Two qubits with XY exchange, and two modes with transverse coupling

With Pauli matrices X, Y, Z and untruncated oscillators a and b, in units of a's quantum,
H = 0.25Z₁ + 0.5Z₂ + X₁X₂ + Y₁Y₂ + a†a + 2b†b + 0.6X₂(a + a†) + 0.6(X₁ + X₂)(b + b†).
Bound the ground energy E from below, by sums of squares and by constraints on the ground state's moments.

Bounds are rounded outwards (lower ones down, upper ones up). Gaps and percentages come from the printed numbers, unless stated otherwise.

H is real and commutes with Z₁Z₂(−1)^(a†a + b†b). A Ritz state with up to 8 quanta gives E ≤ −2.15183246, which is S ≈ 0.136 below the uncoupled level at −2.016. Dropping the squares A†A with A = 0.6X₂ + a and 2A†A with A = 0.3(X₁ + X₂) + b leaves −0.72 + 0.25Z₁ + 0.5Z₂ + 0.64X₁X₂ + Y₁Y₂, so E ≥ −2.3790, a gap of 1.7 S.

Any other squares A†A may be dropped too, if what remains acts on the qubits alone. Letting A combine a, a†, b, b† and qubit operators of the same symmetry gives −2.1623, closing 95% of that gap. Further terms in A, the best pair first, with the runners-up in brackets:
Z₁Z₂a and Z₁Z₂a†: −2.1538, 99% closed (in their place, the pair with Y₁Y₂a would reach about −2.1539 and that with Z₁a −2.1576).
Z₂a and Z₂a†: −2.15281, 99.6% closed (in their place, the pair with Z₁b would reach about −2.15281 and that with Z₂b −2.15284).

Pruned and rounded, such a certificate is H = R + Σ Qᵢⱼvᵢ†vⱼ, with Q positive semidefinite and given by its lower triangle:
v = (X₁, X₂, iY₂, X₁Z₂, iY₁Z₂, a, a†, b, Z₁Z₂a, Z₁Z₂a†),
Q = [0.246; 0.24, 0.87; 0.015, −0.224, 0.288; 0.025, −0.123, 0.259, 0.249; −0.017, 0.5, −0.19, −0.125, 0.464; 0.139, 0.501, −0.052, 0.039, 0.196, 0.677; −0.018, 0.099, −0.052, −0.039, 0.104, 0.018, 0.028; 0.6, 0.6, 0, 0, 0, 0, 0, 2; −0.075, −0.058, −0.008, −0.001, −0.054, 0.018, 0.011, 0, 0.278; 0.017, −0.058, 0.008, −0.001, −0.067, −0.011, −0.018, 0, −0.018, 0.017].
Expanding reproduces H's terms with oscillators, for example:
X₂a: 0.501 + 0.099 = 0.6
X₁b: 0.6
X₂b: 0.6
a†a: 0.677 + 0.028 + 0.278 + 0.017 = 1
b†b: 2
X₁a: 0.139 − 0.018 − 0.054 − 0.067 = 0
iY₁a: 0.001 − 0.001 = 0
iY₂a: 0.052 − 0.052 = 0
X₁Z₂a: 0.039 − 0.039 = 0
iY₁Z₂a: 0.075 + 0.017 − 0.196 + 0.104 = 0
What remains is R = −2.162 + 0.002Z₂ + 0.002(X₁X₂ + Z₁Z₂), whose lowest eigenvalue gives E ≥ −2.167. This short version closes 93% of the first gap.

Allowing every A that is linear in the oscillators is the same as minimizing ⟨H⟩ over moments of degree 2 with all ⟨A†A⟩ ≥ 0, and gives −2.15219. An eigenstate also has ⟨[H, O]⟩ = 0, which that optimum violates. Of the most violated cases, these four gain most, with shares from unrounded bounds:
[H, X₁Z₂a] = −0.6iX₁Y₂ − 2iY₂a − X₁Z₂a + 0.5iY₁Z₂a − 1.2i(X₁Y₂a² + X₁Y₂a†a + X₁Y₂ab + X₁Y₂b†a) has the mean 0.011. Imposed alone, it closes 9.9% of what is left.
[H, iY₁a] = −0.6iY₁X₂ + 0.5X₁a − iY₁a − 2Z₁X₂a − 1.2(Z₁ab + Z₁b†a) has the mean 0.011. Imposed alone, it closes 8.8% of what is left.
[H, Z₁X₂a] = −0.6Z₁ − 2iY₁a − Z₁X₂a + iZ₁Y₂a − 1.2i(Y₁X₂ab + Y₁X₂b†a) has the mean 0.0093. Imposed alone, it closes 8.6% of what is left.
[H, iY₂a] = −0.6Z₂ + X₂a − iY₂a − 2X₁Z₂a − 1.2(Z₂a² + Z₂a†a + Z₂ab + Z₂b†a) has the mean 0.0094. Imposed alone, it closes 4.1% of what is left.
A ground state has ⟨O†[H, O]⟩ ≥ 0 as well, since O cannot lower its energy. The cases that limit the fourth moments are
O = a²: ⟨1.2X₂a†²a + 2a†²a²⟩ ≤ 0.
O = ab: ⟨0.6(X₁a†b†a + X₂a†b†a + X₂a†b†b) + 3a†b†ab⟩ ≤ 0.
O = b²: ⟨1.2(X₁b†²b + X₂b†²b) + 4b†²b²⟩ ≤ 0.

In the table O runs over the products whose commutator fits the degree, and ⟨Oᵢ†[H, Oⱼ]⟩ is a positive matrix.
constraints | moments | lower bound | gap/S | time
degree 2: squares | 65 | −2.15219 | 0.0026 | 20 ms
and [H, O] | 65 | −2.151892 | 4.4e-4 | 20 ms
and O†[H, O] | 65 | −2.151873 | 3.0e-4 | 60 ms
degree 4: squares alone | 291 | −2.15219 | 0.0026 | 0.2 s
and O†[H, O] for O = a², ab, b² | 291 | −2.1518342 | 1.3e-5 | 0.2 s
and [H, O] | 291 | −2.15183281 | 2.6e-6 | 0.3 s
and O†[H, O] | 291 | −2.15183248* | 1.5e-7 | 0.8 s
*Proved, but the solver was too inaccurate to tell whether these constraints give more.
Squares of degree 4 alone gain nothing, as their quartic terms cannot cancel. The solver's residuals are bounded with the ground state's ‖aᵏψ‖ ≤ 0.6ᵏ and ‖bᵏψ‖ ≤ 0.6ᵏ, which follow from taking those powers for O. Maximizing ⟨H⟩ under the last row's constraints gives E ≤ −2.1518324 with no trial state.

With ⟨H⟩ held below the Ritz bound, the sixth row encloses these moments of the equal mixture of ground states:
moment | first row's optimum (uncertified) | proved
⟨Z₁⟩ | 0.089 | [0.0888, 0.0890]
⟨Z₂⟩ | −0.129 | [−0.1296, −0.1295]
⟨X₁X₂⟩ | −0.989 | [−0.9887, −0.9886]
⟨Y₁Y₂⟩ | −0.894 | [−0.8947, −0.8946]
⟨X₂a⟩ | −0.248 | [−0.2459, −0.2458]
⟨X₁b⟩ | −0.005 | [−0.0050, −0.0049]
⟨X₂b⟩ | 0.002 | [0.0020, 0.0021]
⟨a²⟩ | 0.149 | [0.1474, 0.1475]
⟨a†a⟩ | 0.073 | [0.0716, 0.0717]